Five particles on a line with contact forces, of masses 1, 1, 1, 1 and 1

In the 1D continuum (ħ = 1), five particles with masses 1, 1, 1, 1 and 1 have
H = p₁²/2 + p₂²/2 + p₃²/2 + p₄²/2 + p₅²/2 − 2δ(x₁₂) − 2δ(x₁₃) − 2δ(x₁₄) − 2δ(x₁₅) − 2δ(x₂₃) − 2δ(x₂₄) − 2δ(x₂₅) − 2δ(x₃₄) − 2δ(x₃₅) + δ(x₄₅).
E is the bottom of the spectrum at zero total momentum, with no exchange symmetry imposed. Here xᵢⱼ = xᵢ − xⱼ.

Final and intermediate bounds are rounded outwards (lower ones down, upper ones up). Percentage gaps come from the printed bounds.

1. Pairs. If the momentum k is conjugate to a separation x, the lowest level of ak² − gδ(x) is −g²/(4a). A sum of such terms is at least the sum of their minima, and repulsions can be dropped. If each particle splits its kinetic energy equally among its attractive pairs, they get a = 1/4, 1/4, 7/24, 7/24, 1/4, 7/24, 7/24, 7/24, 7/24, and E ≥ −(3·4/(1/4) + 6·4/(7/24))/4 = −228/7 ≥ −32.58.

2. Local energy. The kinks of ψ = exp(−(1/2)(2|x₁₂| + 2|x₁₃| + 2|x₁₄| + 2|x₁₅| + 2|x₂₃| + 2|x₂₄| + 2|x₂₅| + 2|x₃₄| + 2|x₃₅| − |x₄₅|)) cancel every δ. With the particles in a given order, ψ decays along each gap at a rate that sums the coefficients across it. Let Q = Σ (change of rate at a particle)²/(its mass). With rates in units of 1/2, Hψ/ψ = −(1/8)Q. Up to symmetry, with relative multiplicities marked ×, the orders are
12345 (×2): rates 8, 12, 12, 5; Q = 8² + 4² + 7² + 5² = 154
12435 (×2): rates 8, 12, 9, 5; Q = 8² + 4² + 3² + 4² + 5² = 130
12453 (×2): rates 8, 12, 9, 8; Q = 8² + 4² + 3² + 1² + 8² = 154
14235 (×2): rates 8, 9, 9, 5; Q = 8² + 1² + 4² + 5² = 106
14253: rates 8, 9, 9, 8; Q = 8² + 1² + 1² + 8² = 130
41235: rates 5, 9, 9, 5; Q = 5² + 4² + 4² + 5² = 82
By Barta's inequality a worst order, 12345, gives E ≥ −(1/8)·154 = −19.25.

3. The same ψ as a trial state. An order's weight is its relative multiplicity (1 unless marked) over the product of its rates:
Σ weights = 2/5760 + 2/4320 + 2/6912 + 2/3240 + 1/5184 + 1/2025 ≤ 0.0024036,
Σ weights·Q = 308/5760 + 260/4320 + 308/6912 + 212/3240 + 130/5184 + 82/2025 ≥ 0.28922,
so E ≤ −(1/8)·0.28922/0.0024036 ≤ −15.04.

Result: −19.25 ≤ E ≤ −15.04. Relative to the trial state's total binding, 15.04, the gaps are 117% (equal shares) and 28.0% (local energy). Orders equivalent to 12345 hold 14.4% of ψ², and those equivalent to 14235, with the largest weight, hold 25.7%.

The same argument bounds each pair of fragments. Their largest Q (0 for one without attraction) add up to one of these values, each shown for one split:
2345 and 1: 6² + 2² + 5² + 3² = 74
1235 and 4: 6² + 2² + 2² + 6² = 80
345 and 12: 4² + 3² + 1² + 2² + 2² = 34
235 and 14: 4² + 4² + 2² + 2² = 40
123 and 45: 4² + 4² = 32
So the break-up threshold is at least −(1/8)·80 = −10, and the cluster is bound by at least 5.04.

Second case. Five particles with masses 1, 1, 1, 1 and 1 have
H = p₁²/2 + p₂²/2 + p₃²/2 + p₄²/2 + p₅²/2 + δ(x₁₂) − 4δ(x₁₃) − 4δ(x₁₄) − 6δ(x₁₅) − 4δ(x₂₃) − 4δ(x₂₄) − 6δ(x₂₅) − 2δ(x₃₄) − 2δ(x₃₅) − 2δ(x₄₅).

1. Pairs. If each particle splits its kinetic energy equally among its attractive pairs, they get a = 7/24, 7/24, 7/24, 7/24, 7/24, 7/24, 1/4, 1/4, 1/4, and E ≥ −(4·16/(7/24) + 2·36/(7/24) + 3·4/(1/4))/4 = −900/7 ≥ −128.58.

2. Local energy. The kinks of ψ = exp(−(1/2)(−|x₁₂| + 4|x₁₃| + 4|x₁₄| + 6|x₁₅| + 4|x₂₃| + 4|x₂₄| + 6|x₂₅| + 2|x₃₄| + 2|x₃₅| + 2|x₄₅|)) cancel every δ. With rates in units of 1/2, Hψ/ψ = −(1/8)Q. Up to symmetry, with relative multiplicities marked ×, the orders are
12345 (×2): rates 13, 28, 24, 16; Q = 13² + 15² + 4² + 8² + 16² = 730
12354 (×2): rates 13, 28, 24, 12; Q = 13² + 15² + 4² + 12² + 12² = 698
12534 (×2): rates 13, 28, 20, 12; Q = 13² + 15² + 8² + 8² + 12² = 666
13245 (×2): rates 13, 17, 24, 16; Q = 13² + 4² + 7² + 8² + 16² = 554
13254 (×2): rates 13, 17, 24, 12; Q = 13² + 4² + 7² + 12² + 12² = 522
13425 (×2): rates 13, 17, 17, 16; Q = 13² + 4² + 1² + 16² = 442
13452 (×2): rates 13, 17, 17, 13; Q = 13² + 4² + 4² + 13² = 370
13524 (×2): rates 13, 17, 17, 12; Q = 13² + 4² + 5² + 12² = 354
13542: rates 13, 17, 17, 13; Q = 13² + 4² + 4² + 13² = 370
15234 (×2): rates 13, 17, 20, 12; Q = 13² + 4² + 3² + 8² + 12² = 402
15324 (×2): rates 13, 17, 17, 12; Q = 13² + 4² + 5² + 12² = 354
31245 (×2): rates 12, 17, 24, 16; Q = 12² + 5² + 7² + 8² + 16² = 538
31254 (×2): rates 12, 17, 24, 12; Q = 12² + 5² + 7² + 12² + 12² = 506
31425 (×2): rates 12, 17, 17, 16; Q = 12² + 5² + 1² + 16² = 426
31524: rates 12, 17, 17, 12; Q = 12² + 5² + 5² + 12² = 338
34125 (×2): rates 12, 20, 17, 16; Q = 12² + 8² + 3² + 1² + 16² = 474
By Barta's inequality the worst order, 12345, gives E ≥ −(1/8)·730 = −91.25.

3. The same ψ as a trial state.
Σ weights = 2/139776 + 2/104832 + 2/87360 + 2/84864 + 2/63648 + 2/60112 + 2/48841 + 2/45084 + 1/48841 + 2/53040 + 2/45084 + 2/78336 + 2/58752 + 2/55488 + 1/41616 + 2/65280 ≤ 0.00048268,
Σ weights·Q = 1460/139776 + 1396/104832 + 1332/87360 + 1108/84864 + 1044/63648 + 884/60112 + 740/48841 + 708/45084 + 370/48841 + 804/53040 + 708/45084 + 1076/78336 + 1012/58752 + 852/55488 + 338/41616 + 948/65280 ≥ 0.22142,
so E ≤ −(1/8)·0.22142/0.00048268 ≤ −57.34.

Result: −91.25 ≤ E ≤ −57.34. Relative to the trial state's total binding, 57.34, the gaps are 124% (equal shares) and 59.1% (local energy). Orders equivalent to 12345 hold 3.0% of ψ², and those equivalent to 13524, with the joint largest weight, hold 9.2%.

The same argument bounds each pair of fragments. Their largest Q (0 for one without attraction) add up to one of these values, each shown for one split:
2345 and 1: 14² + 4² + 10² = 312
1245 and 3: 9² + 11² + 6² + 14² = 434
1234 and 5: 7² + 9² + 6² + 10² = 266
345 and 12: 4² + 4² = 32
245 and 13: 10² + 2² + 8² + 4² + 4² = 200
234 and 15: 8² + 2² + 6² + 6² + 6² = 176
125 and 34: 5² + 7² + 12² + 2² + 2² = 226
124 and 35: 3² + 5² + 8² + 2² + 2² = 106
So the break-up threshold is at least −(1/8)·434 = −54.25, and the cluster is bound by at least 3.09.

Third case. Five particles with masses 1, 1, 1, 1 and 1 have
H = p₁²/2 + p₂²/2 + p₃²/2 + p₄²/2 + p₅²/2 − 3δ(x₁₂) − 4δ(x₁₃) − 4δ(x₁₄) − 3δ(x₁₅) − 4δ(x₂₃) − 4δ(x₂₄) − 3δ(x₂₅) − δ(x₃₄) − 4δ(x₃₅) − 4δ(x₄₅).

1. Pairs. If each particle splits its kinetic energy equally among its pairs, they get a = 1/4, 1/4, 1/4, 1/4, 1/4, 1/4, 1/4, 1/4, 1/4, 1/4, and E ≥ −(3·9/(1/4) + 6·16/(1/4) + 1/(1/4))/4 = −124.

2. Local energy. The kinks of ψ = exp(−(1/2)(3|x₁₂| + 4|x₁₃| + 4|x₁₄| + 3|x₁₅| + 4|x₂₃| + 4|x₂₄| + 3|x₂₅| + |x₃₄| + 4|x₃₅| + 4|x₄₅|)) cancel every δ. With rates in units of 1/2, Hψ/ψ = −(1/8)Q. Up to symmetry, with relative multiplicities marked ×, the orders are
12345 (×2): rates 14, 22, 19, 14; Q = 14² + 8² + 3² + 5² + 14² = 490
12354 (×2): rates 14, 22, 19, 13; Q = 14² + 8² + 3² + 6² + 13² = 474
12534 (×2): rates 14, 22, 24, 13; Q = 14² + 8² + 2² + 11² + 13² = 554
13245: rates 14, 19, 19, 14; Q = 14² + 5² + 5² + 14² = 442
13254 (×2): rates 14, 19, 19, 13; Q = 14² + 5² + 6² + 13² = 426
31254: rates 13, 19, 19, 13; Q = 13² + 6² + 6² + 13² = 410
By Barta's inequality the worst order, 12534, gives E ≥ −(1/8)·554 = −69.25.

3. The same ψ as a trial state.
Σ weights = 2/81928 + 2/76076 + 2/96096 + 1/70756 + 2/65702 + 1/61009 ≤ 0.00013248,
Σ weights·Q = 980/81928 + 948/76076 + 1108/96096 + 442/70756 + 852/65702 + 410/61009 ≥ 0.061887,
so E ≤ −(1/8)·0.061887/0.00013248 ≤ −58.39.

Result: −69.25 ≤ E ≤ −58.39. Relative to the trial state's total binding, 58.39, the gaps are 112% (equal shares) and 18.6% (local energy). Orders equivalent to 12534 hold 15.7% of ψ², and those equivalent to 13254, with the largest weight, hold 23.0%.

The same argument bounds each pair of fragments. Their largest Q add up to one of these values, each shown for one split:
2345 and 1: 11² + 5² + 7² + 9² = 276
1245 and 3: 10² + 4² + 2² + 12² = 264
345 and 12: 5² + 3² + 8² + 3² + 3² = 116
245 and 13: 7² + 1² + 8² + 4² + 4² = 146
125 and 34: 6² + 6² + 1² + 1² = 74
So the break-up threshold is at least −(1/8)·276 = −34.5, and the cluster is bound by at least 23.89.